A Delsarte–Yudin test of a Reed–Solomon code of length 11 and dimension 2 over GF(11) as a ground state of 1/(r² + 1)² on S¹⁰⁹

N = 121 classical particles lie on the unit sphere in ℝ¹¹⁰, and r is the chord between two. The energy E sums 1/(r² + 1)² over all 7260 pairs, and E₀ is its minimum. The candidate is the values of all polynomials of degree below 2 over GF(11) at 11 fixed points, with each symbol replaced by a vertex of a regular simplex in ℝ¹⁰ centred at 0 and the whole vector normalized.

Bounds are rounded outwards (lower ones down, upper ones up). Unlike other decimals, differences from a bound (also as percentages) use its printed value.

Words that differ in w places have the inner product 1 − (1/10)w. Any 2 symbols determine a word, so inclusion–exclusion counts its partners as 110 at w = 10, 10 at w = 11.

With t = x·y = 1 − r²/2, a pair has f(t) = 1/(3 − 2t)². The zonal polynomials of S¹⁰⁹ are P₁ = t, P₂ = (110t² − 1)/109, P₃ = (112t³ − 3t)/109, … Decimals are calculated from unrounded values, and then rounded.
t | partners n | f | P₂ | P₃
−1/10 | 10 | 25/256 | 1/1090 | 47/27250
0 | 110 | 1/9 | −1/109 | 0
So E/N = ½ Σ n f = 15205/2304. The candidate's structure factors S_k = 1 + Σ n P_k are S₁ = 0, S₂ = 0, S₃ = 2772/2725, so it's a 2-design. Any configuration's S_k are sums of squares, and for h = Σ c_k P_k,
2E/N = 121c₀ − h(1) + Σ n (f − h) + Σ_(k≥1) c_k S_k.
A bound needs h ≤ f and c₁, c₂, … ≥ 0.

Interpolating f at its own −1/10, −1/10, 0, 0 gives Newton coefficients 25/256, 125/1024, 575/4608, 775/6912, and h = 3109/27648 + (117013/774144) P₁ + (4033/27648) P₂ + (84475/774144) P₃. It proves E₀/N ≥ 6.54389, and misses the candidate by (c₃S₃)/2 ≈ 0.0555.

In an ideal 2-design, the 120 partners would have Σt = −1, Σt² = 1/10. Radau quadrature puts them at −1 and the root of 1190t + 9, that is at −1, −0.0076, with weights 0.09, 119.91. Let h touch f nearby. The divided differences of f at −1, −1/100, −1/100 are
order 0: 1/25, 2500/22801, 2500/22801
order 1: 1604/22801, 0.1452243
order 2: 0.07563279
Newton's products expand as
t + 1 = 1 + P₁
(t + 1)(t + 1/100) = 21/1100 + (101/100) P₁ + (109/110) P₂
So h = 0.1117917 + 0.1467369 P₁ + 0.07494522 P₂. The slack f − h = (400/3442951)(t + 1)(t + 1/100)²(1354 − 651t)/(3/2 − t)² is nonnegative on [−1, 1). Hence E₀/N ≥ (121c₀ − h(1))/2 ≈ (121 × 0.1117917 − 0.3334738)/2, and
6.59666 ≤ E₀/N ≤ 6.59940.

These bounds differ by 0.00274, which is 1.8% of the 0.150 saved over random positions. Of the slack, 85.9% comes from t = −1/10 and 14.1% from t = 0.

Lower degrees give 6.5932 (degree 1, contacts at −0.008).